Raising a lower bound with cutting planes, one fixed square at a time: 2 electrons in 3 orbitals of the ethylenechloronium ion with its C2–H7 bond stretched to 2.50 Å

The ethylenechloronium ion (C₂H₄Cl⁺, SMILES C1C[Cl+]1, with its heavy atoms numbered from the left), with its C2–H7 bond stretched from 1.09 to 2.50 Å. Bond lengths in Å: C2–Cl 1.80. We keep 2 electrons in 3 localized RHF/6-31G* orbitals, and freeze the other 30. Filled in the mean field: 1 = σ(C2–H7). Empty: 2 = σ*(C2–Cl), 3 = σ*(C2–H7).

Let a_p and b_p remove an up and a down electron from orbital p, and E_pq = a_p†a_q + b_p†b_q. Then H = Σ h_pq E_pq + ½ Σ (pq|rs) (E_pq E_rs − δ_qr E_ps) is defined by these rounded integrals, with h_pq = h_qp and (pq|rs) = (qp|rs) = (rs|pq). Any others are set to zero. That can drop small repulsion integrals, apart from their mean field, which we add to h. With that and the rounding, this H is only a model of the active space. Energies are in millihartree.
h11 = −1111, h22 = −693, h33 = −899, h13 = −67, h23 = −4
(11|11) = 466, (11|22) = 374, (11|33) = 425, (22|22) = 535, (22|33) = 305, (33|33) = 488
(12|12) = 29, (13|13) = 165, (23|23) = 16
(11|13) = 67, (11|23) = −3, (22|12) = 15, (22|13) = 136, (22|23) = 5, (33|12) = 2, (33|13) = −47, (33|23) = −7
(12|13) = 2, (12|23) = 19, (13|23) = 4

E₀ is the lowest energy of this finite-basis H for 2 electrons with total spin 0. ⟨H⟩ is linear in the moments γ_pq = ⟨E_pq⟩ and Γ(pq|rs) = ⟨E_pq E_rs⟩ − δ_qr γ_ps, the spin-free one- and two-electron reduced density matrices (RDMs). As H is real, we can take the state to be real, with γ_pq = γ_qp and Γ(pq|rs) = Γ(rs|pq) = Γ(qp|sr). Minimizing ⟨H⟩ over all values of the moments that meet a chosen set of necessary conditions is a semidefinite program, and gives a lower bound (the variational 2-RDM method, or bootstrap).

Our operators are the excitations E_pq, the triplet excitations M_pq = √6 b_p†a_q, the singlet pairs S_pq = b_q a_p + b_p a_q, the triplet pairs T_pq = √6 a_q a_p, the hole pairs S† and T†, and c_p = √2 a_p and c†. The square roots only clear fractions. Averaging a state over all directions of its spin leaves γ and Γ unchanged, so we always do so, for trial states too. Then γ and Γ determine the averages of our operators' products. Normal ordering gives
⟨E_pq†E_rs⟩ = δ_pr γ_qs + Γ(qp|rs)
⟨M_pq†M_rs⟩ = 3δ_pr γ_qs − Γ(qp|rs) − 2Γ(qs|rp)
⟨S_pq†S_rs⟩ = Γ(pr|qs) + Γ(ps|qr)
For holes, add 2δ_pq w_rs + 2δ_rs w_pq − δ_ps w_rq − δ_rq w_ps to each Γ(pq|rs), where w = δ − γ.

The N-representability conditions that we impose are:
- Sum rules, two for the number of electrons and one for the total spin: R = Σ γ_pp − 2, R_pq = Σ_r Γ(pq|rr) − γ_pq and V_pq = Σ_r Γ(pr|rq) − γ_pq are zero.
- Box bounds: 0 ≤ γ_pp ≤ 2, 0 ≤ Γ(pp|qq) ≤ 4, and any other γ is within ±1 and Γ within ±2.
- ⟨A†A⟩ ≥ 0 for each single operator A above.
- The square O†O has ⟨O†O⟩ ≥ 0 for every real combination O of the operators in a chosen basis, so that their moment matrix ⟨A†B⟩ is positive semidefinite. It has a block for each type of operator, and the constant 1 counts as type E. Complete blocks give the P (S, T), Q (S†, T†) and G (E, M) conditions. With only two electrons, P alone would already be exact.

This H is small enough to diagonalize, so we do that first. To make a trial state, we take the main kets of the exact lowest state, and optimize and round their amplitudes. This trial state, which we don't normalize, gives an upper bound. In its kets, pq creates the singlet pair a_p†b_q† + a_q†b_p†, and pp creates a_p†b_p†.
ψ = 100|11⟩ − 37|33⟩ − 11|13⟩ − 2|22⟩ − |23⟩
Its energy is U ≈ −1817.964, and its correlation energy, counted from its first ket, is 62. The orbitals hold 1.74, 0.00 and 0.26 electrons. By the gap we mean U minus the lower bound, and by a gain or loss a rise or fall of the lower bound. We also solve with complete blocks beforehand, and use that bound and E₀ to judge our progress and decide when to stop.

We start with the operators that come nearest to annihilating ψ, those whose ⟨A†A⟩ in ψ is under 0.1 times its average over all states with this number and spin:
Block E: E12, E22, E32
Block M: M11, M12, M22, M32, M33
Block S: S12, S22, S23
Block S†: S13†
Block T†: T13†
Block c: c2
The bound is then −2754.

Instead of enlarging the basis, we now add cutting planes: single conditions ⟨O†O⟩ ≥ 0, in which O has up to 3 terms with fixed coefficients. The most violated cut on a few operators is the lowest eigenvector of their moment matrix at the minimizer. We also try 1 − θ times that matrix plus θ times the trial state's, which favours an O that nearly annihilates ψ. The eigenvectors are scaled and rounded to integers.

If the square averages to −v at the minimizer and to s in ψ, then moving the minimizer a fraction v/(v + s) of the way to ψ satisfies the cut. So its gain has the ceiling gap × v/(v + s). At each step we search all the operators, in the basis or not, for small sets that give a violated cut, and shortlist up to ten by cheap estimates that use ψ. We make their cuts for θ = 0, 0.5, 0.8 and 0.95, and discard any that the minimizer satisfies. We try the rest by solving again, and keep the best. Those that we show or work through are picked afterwards: the winner, and a random sample that favours cuts from the same set. Choices are made before rounding, and ties or very near ties are broken arbitrarily. Gains, losses and computed bounds follow from the rounded gaps, so a very small gain or loss shows as zero. Moments, matrix entries, weights and other diagnostics are each rounded from unrounded values, so they can disagree in the last digits, or show as zero when small. Numbers are computed in floating point unless they are called proved. Proved bounds are rounded outwards, and the windows between them come from the printed numbers, as do percentages. By the minimizer we mean the optimal moments, taken near their analytic centre if they aren't unique.

The dual solution is a certificate: it writes ⟨H⟩ as the bound plus nonnegative terms, such as weighted squares. A term's slack is its value in ψ, so the slacks add up to the gap and show where the bound, or ψ, falls short. In a tight certificate, an operator's square can therefore have a large weight only if the operator nearly annihilates ψ. A certificate's split into squares isn't unique, so squares that we quote in different places can come from different splits.

Step 1. The gap is 936. We try 13 cuts, and show 4.
Terms with most slack, taking at most one from each block: 228(2 − Γ(13|33)) has 440; 165(2 + Γ(13|13)) has 225.
The minimizer has Γ(13|33) = 2 (0.07 in ψ; coefficient −94 in ⟨H⟩, counting every term with this moment). For A = E13 and B = E33,
⟨A†A⟩ = γ33 + Γ(13|31) = 0
⟨A†B⟩ = Γ(13|33) = 2, ⟨B†B⟩ = γ33 + Γ(33|33) = 0
In ψ, these entries are 0.28; 0.07, 0.49.
θ | O | ⟨O†O⟩ | in ψ | ceiling | gain
0 | A − B | −4.0 | 0.63 | 809 | 297
0.95 | 2A − B | −8.0 | 1.3 | 805 | 297
0.8 | 2 E13 + E31 − E33 | −19 | 0.6 | 907 | 602
0.5 | M13 + M33 | −12 | 0.4 | 906 | 456
We keep the square of 2 E13 + E31 − E33. To see why E13 and E31 go together, note that E13|33⟩ = E31|11⟩. These kets have amplitudes −37 and 100 in ψ, so they cancel in E13 + 0.37 E31. Its square averages to 0.048 in ψ, against 0.28 for E13 alone.

Step 2. The gap is 334. We try 21 cuts, and show 8.
Slack in each block or other part of the certificate, leaving out any that rounds to zero: box bounds 303, single operators 7, cuts 24.
The minimizer has Γ(12|32) = −2 (0.00 in ψ; coefficient 38 in ⟨H⟩) and Γ(12|12) = −2 (−0.03 in ψ; coefficient 29 in ⟨H⟩). For A = S11, B = S13 and C = S22,
⟨A†A⟩ = 2Γ(11|11) = 0
⟨A†B⟩ = 2Γ(11|13) = −3.67, ⟨B†B⟩ = Γ(11|33) + Γ(13|31) = 2.00
⟨A†C⟩ = 2Γ(12|12) = −4, ⟨B†C⟩ = 2Γ(12|32) = −4, ⟨C†C⟩ = 2Γ(22|22) = 0.00
In ψ, these entries are 3.44; −0.38, 0.04; −0.07, 0.01, 0.00.
θ | O | ⟨O†O⟩ | in ψ | ceiling | gain
0 | A + B + C | −21 | 2.6 | 297 | 103
0.8 | 2B + 2C + A | −55 | 1.9 | 323 | 117
0.95 | 4C + 3B + A | −132 | 1.2 | 331 | 104
0.95 | 6 E12 + 2 E23 + E21 | −71 | 2.0 | 325 | 112
0.5 | 2 M12 − M21 − M23 | −48 | 4.9 | 303 | 116
0 | M21 + M23 − M32 | −24 | 5.4 | 273 | 64
0.95 | 2 S22 + 2 S33 + S11 | −64 | 0.2 | 333 | 64
0.5 | S13 + S22 | −6.0 | 0.06 | 331 | 57
We keep the square of 2 S13 + 2 S22 + S11. Since S22 takes an electron from the nearly empty σ*(C2–Cl), it nearly annihilates ψ, and its square averages to only 0.0014 there.

Step 3. The gap is 217.2. We try 20 cuts, and show 5.
Terms with most slack: 51(1 + γ13) has 45; 26(2 + Γ(13|13)) has 35; 16(2 + Γ(23|23)) has 32.
The minimizer has Γ(13|23) = −2 (0.00 in ψ; coefficient 8 in ⟨H⟩). For A = M13 and B = M32,
⟨A†A⟩ = 3γ33 − 2Γ(11|33) − Γ(13|31) = 0
⟨A†B⟩ = −3Γ(13|23) = 6, ⟨B†B⟩ = 3γ22 − 2Γ(22|33) − Γ(23|32) = 0
In ψ, these entries are 0.71; 0, 0.00.
θ | O | ⟨O†O⟩ | in ψ | ceiling | gain
0 | A − B | −12 | 0.7 | 205 | 16.0
0.95 | 2B − A | −24 | 0.7 | 211 | 16.0
0.5 | 2 S22 + 2 S33 + S11 | −60 | 0.2 | 216 | 60.0
0.8 | 2 S33 + S11 | −12 | 0.2 | 214 | 38.5
0.95 | 8 S11† + 3 S33† + S22† | −240 | 3.2 | 214 | 64.2
We keep the square of 8 S11† + 3 S33† + S22†. Note that S11†|33⟩ = S33†|11⟩. These kets have amplitudes −37 and 100 in ψ, so they cancel in S11† + 0.37 S33†. Its square averages to 0.0023 in ψ, against 0.47 for S11† alone.

Step 4. The gap is 153.0. We try 19 cuts, and show 6.
Slack by part: box bounds 121, single operators 5, cuts 27.
Terms with most slack: 44(1 + γ13) has 39; 12(2 + Γ(23|23)) has 25.
The minimizer has Γ(11|13) = −2 (−0.19 in ψ; coefficient 134 in ⟨H⟩) and γ13 = −1 (−0.12 in ψ; coefficient −134 in ⟨H⟩). For A = E13 and B = E11,
⟨A†A⟩ = γ33 + Γ(13|31) = 0
⟨A†B⟩ = γ13 + Γ(11|13) = −3, ⟨B†B⟩ = γ11 + Γ(11|11) = 4
In ψ, these entries are 0.278; −0.31, 3.46.
θ | O | ⟨O†O⟩ | in ψ | ceiling | gain
0 | 2A + B | −8.0 | 3.3 | 108 | 29.9
0.8 | 4A + B | −20 | 5.4 | 120 | 26.7
0.95 | 5A + B | −26 | 7.3 | 119 | 19.5
0.8 | E13 + E32 − E33 | −10 | 0.6 | 144 | 39.0
0.95 | 3 E32 + E23 − E33 | −26 | 0.7 | 149 | 40.8
0.8 | 2 M12 + 2 M23 − M31 | −84 | 8.0 | 140 | 14.2
We keep the square of 3 E32 + E23 − E33. Since E32 takes an electron from the nearly empty σ*(C2–Cl), it nearly annihilates ψ, and its square averages to only 0.0010 there.

Step 5. The gap is 112.2. We try 23 cuts, and show 5.
Slack by part: box bounds 80, single operators 4, cuts 28.
The minimizer has Γ(13|33) = 1 (0.07 in ψ; coefficient −94 in ⟨H⟩) and γ13 = −1 (−0.12 in ψ; coefficient −134 in ⟨H⟩). For A = M33 and B = M31,
⟨A†A⟩ = 3γ33 − 3Γ(33|33) = 0
⟨A†B⟩ = 3γ13 − 3Γ(13|33) = −6, ⟨B†B⟩ = 3γ11 − 2Γ(11|33) − Γ(13|31) = 6
In ψ, these entries are 0.063; −0.57, 5.16.
θ | O | ⟨O†O⟩ | in ψ | ceiling | gain
0 | 2A + B | −18 | 3.1 | 96 | 29.0
0.8 | 3A + B | −30 | 2.3 | 104 | 35.4
0.95 | 6A + B | −66 | 0.6 | 111 | 27.5
0.8 | 2 E32 + E13 + E23 | −16 | 0.6 | 108 | 13.5
0.5 | 2 M13 − 2 M32 − M21 | −87 | 7.8 | 103 | 25.0
We keep the square of 3 M33 + M31.

Step 6. The gap is 76.8. We try 13 cuts, and show 6.
The minimizer has Γ(13|23) = −2 (0.00 in ψ; coefficient 8 in ⟨H⟩). For A = E13 and B = E32,
⟨A†A⟩ = γ33 + Γ(13|31) = 0
⟨A†B⟩ = Γ(13|23) = −2, ⟨B†B⟩ = γ22 + Γ(23|32) = 0
In ψ, these entries are 0.28; 0, 0.00.
θ | O | ⟨O†O⟩ | in ψ | ceiling | gain
0 | A + B | −4.0 | 0.28 | 72 | 16.0
0.95 | 3B + A | −12 | 0.3 | 75 | 16.0
0.8 | M13 − M32 | −12 | 0.7 | 73 | 16.0
0.5 | M23 − M32 | −12 | 0.8 | 72 | 0.3
0.5 | S12 + S33 | −8.0 | 0.47 | 73 | 16.0
0 | 2 S12† + S33† | −12 | 4.5 | 56 | 12.0
We keep the square of E13 + E32.

Step 7. The gap is 60.8. We try 15 cuts, and show 6.
Terms with most slack: the square of E13 + 0.5 E31 − 0.5 E33 with weight 114 has 18; 7.0(2 − Γ(12|12)) has 14.
The minimizer has Γ(23|23) = −2 (0.01 in ψ; coefficient 16 in ⟨H⟩). For A = M23 and B = M32,
⟨A†A⟩ = 3γ33 − 2Γ(22|33) − Γ(23|32) = 0
⟨A†B⟩ = −3Γ(23|23) = 6, ⟨B†B⟩ = 3γ22 − 2Γ(22|33) − Γ(23|32) = 0
In ψ, these entries are 0.77; −0.038, 0.00.
θ | O | ⟨O†O⟩ | in ψ | ceiling | gain
0 | A − B | −12 | 0.8 | 57 | 0.3
0.95 | 3B − A | −36 | 1.0 | 59 | 0.3
0 | 2 M12 + M21 | −18 | 5.7 | 46 | 10.5
0.95 | 17 S22 − S11 | −132 | 6.2 | 58 | 13.5
0 | S13 + S22 | −4.3 | 0.06 | 60 | 15.1
0 | S11† + S23† | −6.0 | 2.1 | 45 | 6.0
We keep the square of S13 + S22.

Step 8. The gap is 45.7. We try 16 cuts, and show 5.
Slack by part: box bounds 9.9, single operators 4.5, cuts 31.0, M 0.2, S 0.1.
The minimizer has Γ(12|13) = −2 (−0.02 in ψ; coefficient 4 in ⟨H⟩). For A = E12 and B = E31,
⟨A†A⟩ = γ22 + Γ(12|21) = 0
⟨A†B⟩ = Γ(12|13) = −2, ⟨B†B⟩ = γ11 + Γ(13|31) = 2
In ψ, these entries are 0.001; −0.017, 1.76.
θ | O | ⟨O†O⟩ | in ψ | ceiling | gain
0 | 2A + B | −6.0 | 1.7 | 36 | 6.0
0.8 | 4A + B | −14 | 1.6 | 41 | 7.0
0.95 | 12A + B | −46 | 1.5 | 44 | 7.7
0.8 | 4 M12 − M31 | −42 | 4.8 | 41 | 7.0
0 | M23 − M32 | −12 | 0.8 | 43 | 0.4
We keep the square of 12 E12 + E31.

Step 9. The gap is 38.0. We try 16 cuts, and show 7.
Terms with most slack: the square of E13 + 0.5 E31 − 0.5 E33 with weight 114 has 18; the square of M33 + 0.33 M31 with weight 22 has 6.
The minimizer has Γ(11|13) = −0.33 (−0.19 in ψ; coefficient 134 in ⟨H⟩) and Γ(11|11) = 2 (1.72 in ψ). For A = M11 and B = M13,
⟨A†A⟩ = 3γ11 − 3Γ(11|11) = 0
⟨A†B⟩ = 3γ13 − 3Γ(11|13) = 0.83, ⟨B†B⟩ = 3γ33 − 2Γ(11|33) − Γ(13|31) = 0
In ψ, these entries are 0.062; 0.21, 0.71.
θ | O | ⟨O†O⟩ | in ψ | ceiling | gain
0 | A − B | −1.7 | 0.35 | 32 | 2.1
0.8 | 2A − B | −3.3 | 0.12 | 37 | 2.8
0.95 | 3A − B | −5.0 | 0.01 | 38 | 2.8
0.5 | E13 − E33 | −0.56 | 0.63 | 17.9 | 1.2
0.8 | M23 − M32 | −12 | 0.8 | 36 | 0.4
0.8 | 2 S13 − S33 | −2.2 | 0.08 | 37 | 2.8
0 | S11† + S13† | −1.1 | 0.24 | 31 | 2.1
We keep the square of 2 M11 − M13. Note that M11|13⟩ = M13|33⟩. These kets have amplitudes −11 and −37 in ψ, so they cancel in M11 − 0.3 M13. Its square averages to 0.00005 in ψ, against 0.062 for M11 alone.

Step 10. The gap is 35.2. We try 15 cuts, and show 5.
The minimizer has γ33 = 0 (0.26 in ψ). For A = M13 and B = M31,
⟨A†A⟩ = 3γ33 − 2Γ(11|33) − Γ(13|31) = 0
⟨A†B⟩ = −3Γ(13|13) = 2, ⟨B†B⟩ = 3γ11 − 2Γ(11|33) − Γ(13|31) = 6
In ψ, these entries are 0.708; 1.91, 5.16.
θ | O | ⟨O†O⟩ | in ψ | ceiling | gain
0 | 3A − B | −6.0 | 0.07 | 35 | 9.7
0.95 | 8A − 3B | −42 | <0.1 | 35 | 12.2
0.5 | M23 + M32 | −12 | 0.7 | 33 | 8.6
0.8 | 2 M33 + M23 | −10 | 0.9 | 32 | 8.6
0.95 | 8 S11† + 3 S33† | −28 | 0.2 | 35 | 11.7
We keep the square of 8 M13 − 3 M31. Note that M13|33⟩ = −M31|11⟩. These kets have amplitudes −37 and 100 in ψ, so they cancel in M13 − 0.37 M31. Its square averages to 0.0005 in ψ, against 0.71 for M13 alone.

Step 11. The gap is 23.01. We try 20 cuts, and show 4.
Terms with most slack: the square of E13 + 0.5 E31 − 0.5 E33 with weight 64 has 10; the square of S13 + S22 + 0.5 S11 with weight 5.7 has 2.7.
The minimizer has Γ(13|33) = 0.15 (0.07 in ψ; coefficient −94 in ⟨H⟩). For A = S13 and B = S33,
⟨A†A⟩ = Γ(11|33) + Γ(13|31) = 0
⟨A†B⟩ = 2Γ(13|33) = 0.3043, ⟨B†B⟩ = 2Γ(33|33) = 1.217
In ψ, these entries are 0.0417; 0.14, 0.47.
θ | O | ⟨O†O⟩ | in ψ | ceiling | gain
0 | 4A − B | −1.2 | 0.02 | 22.6 | 9.04
0.95 | 7A − 2B | −3.7 | <0.01 | 23.0 | 11.06
0.5 | 3 M32 − M13 | −3.7 | 0.73 | 19.2 | 1.63
0.95 | 12 S12 + S33 | −13 | 0.5 | 22.2 | 2.24
We keep the square of 7 S13 − 2 S33. Note that S13|13⟩ = S33|33⟩. These kets have amplitudes −11 and −37 in ψ, so they cancel in S13 − 0.3 S33. Its square averages to less than 0.00001 in ψ, against 0.042 for S13 alone.

Steps 12 to 20, showing only what we keep:
step | gap | θ | O | ⟨O†O⟩ | in ψ | ceiling | gain
12 | 11.95 | 0 | 2 E32 + E13 | −1.2 | 0.28 | 9.7 | 0.91
13 | 11.04 | 0.95 | 20 S22 + S11 | −56 | 1.2 | 10.8 | 1.25
14 | 9.79 | 0.95 | 5 S33 + 2 S11 | −2.1 | 0.08 | 9.4 | 4.59
15 | 5.20 | 0.95 | 5 S22 + 5 S33 + 2 S11 | −24 | <0.1 | 5.2 | 1.56
16 | 3.64 | 0.95 | 24 E32 + E13 − E33 | −10 | 0.6 | 3.4 | 1.59
17 | 2.052 | 0.5 | 3 S22 + S13 | −0.14 | 0.10 | 1.20 | 0.448
18 | 1.604 | 0 | 4 E32 − E33 | −0.53 | 0.40 | 0.91 | 0.069
19 | 1.535 | 0.8 | 40 M12 − M31 | −14 | 5.2 | 1.12 | 0.231
20 | 1.304 | 0.8 | 20 S11† + 7 S33† + S23† | −11 | 1.8 | 1.12 | 0.036

With 20 cuts, the bound is −1819.232 and the gap is 1.268. We stop here to keep the program small. These are the cuts' weights in the final certificate, and what each is now worth:
step | gain when added | weight now | loss if removed now
1 | 602 | 0 | 0.000
2 | 117 | 0 | 0.000
3 | 64.2 | 0 | 0.000
4 | 40.8 | 0 | 0.000
5 | 35.4 | 0 | 0.000
6 | 16.0 | 0 | 0.000
7 | 15.1 | 0 | 0.000
8 | 7.7 | 0 | 0.000
9 | 2.8 | 0.89 | 2.81
10 | 12.2 | 1.0 | 2.60
11 | 11.06 | 3.9 | 10.04
12 | 0.91 | 0 | 0.000
13 | 1.25 | 0.28 | 2.54
14 | 4.59 | 0.22 | 0.010
15 | 1.56 | 0.16 | 3.28
16 | 1.59 | 0.17 | 1.002
17 | 0.448 | 3.2 | 0.410
18 | 0.069 | 0.37 | 0.211
19 | 0.231 | 0.011 | 0.027
20 | 0.036 | 0.018 | 0.036
Putting the cuts' terms into the basis instead (13 more operators), so that the solver can choose the coefficients, leaves a gap of 0.039.

For comparison, we can always take the most violated cut that we find, with θ = 0. To offset the factors √6, we divide the violations in blocks M, T and T† by 3 before comparing them. That gives these cuts and gaps: S11 + S22 + S33 → 843; S13 + S22 − S33 → 690; 2 S11† + 2 S13† − S22† → 278.4; 2 S11† + S23† + S33† → 265.4; 2 S12 + 2 S33 + S11 → 247.4; S11 − S23 + S33 → 180.2; 2 S22 + S13 + S33 → 138.7; E32 + E33 → 131.5; 2 E12 − E11 → 129.5; 3 S33 + S11 → 119.9. After as many cuts, the search above had 23.01.

Completing every block, which gives all of P, Q and G, would leave a gap of 0.039. Adding the T1 and T2 conditions as well, ⟨O†O + OO†⟩ ≥ 0 for every cubic O, would leave 0.039.

For a proof in whole numbers, we take the conditions that we chose, and leave out operators or split blocks wherever that loses little. We then search for whole numbers near their sum-of-squares certificate for 400⟨H⟩, by lattice reduction and simulated annealing, having found nothing good enough for 10⟨H⟩, 20⟨H⟩, 40⟨H⟩ or 100⟨H⟩. Each Gram matrix Z below is given by its lower triangle. It is positive semidefinite, since in Gaussian elimination every pivot is positive, and so Σ Z_AB ⟨A†B⟩ ≥ 0.

M12: 4628
M32: −734 699
M33: −800 160 143
Pivots: 4628, 583, 2.8

S12: 49759
S23: 17495 12362
S22: 3000 1200 956
Pivots: 49759, 6211, 772

Single squares, with |O|² = O†O: 67|24 E32 + E13 − E33|² + 148|4 E32 − E33|² + 332|2 M11 − M13|² + 285|8 M13 − 3 M31|² + 280|5 S33 + 2 S11|² + 1555|7 S13 − 2 S33|² + 113|20 S22 + S11|² + 1267|3 S22 + S13|² + 64|5 S22 + 5 S33 + 2 S11|² + 20|20 S11† + 7 S33† + S23†|²
Sum rules: −345873 R + 67046 R11 + 70874 R13 + 33126 R22 − 2400 R23 + 67766 R33 + 11160 V11 − 21258 V13 − 44691 V22 + 1600 V23 − 1552 V33
Subtract the averages of all these from 400⟨H⟩. For example, these coefficients of 400⟨H⟩ split as follows:
γ13: −53600 = −3984 (single squares) − 49616 (sum rules)
Γ(11|13): 53600 = 3984 (single squares) + 49616 (sum rules)
Γ(12|12): 11600 = 11600 (single squares)
Γ(13|13): 66000 = 66000 (single squares)
Γ(13|31): 66000 = 56392 (single squares) + 9608 (sum rules)
Γ(13|33): −37600 = −87214 (single squares) + 49616 (sum rules) − 2 (remainder)
The remainder is −727706 + 187γ22 + 8925Γ(11|22) − 4Γ(12|32) − 16Γ(13|23) − 2Γ(13|33) + 247Γ(22|22) + 10124Γ(22|33), which by the box bounds is at least −727750.
So E₀ ≥ −727750/400. The computed bound was −1819.232, so this shorter proof gives up 0.143.

With the trial state, we have proved −1819.375 ≤ E₀ ≤ −1817.963, a window of 1.412, or 2.3% of ψ's correlation energy. Our earlier diagonalization gave E₀ ≈ −1818.003, so the lower bound is off by 1.372 and the upper by 0.040.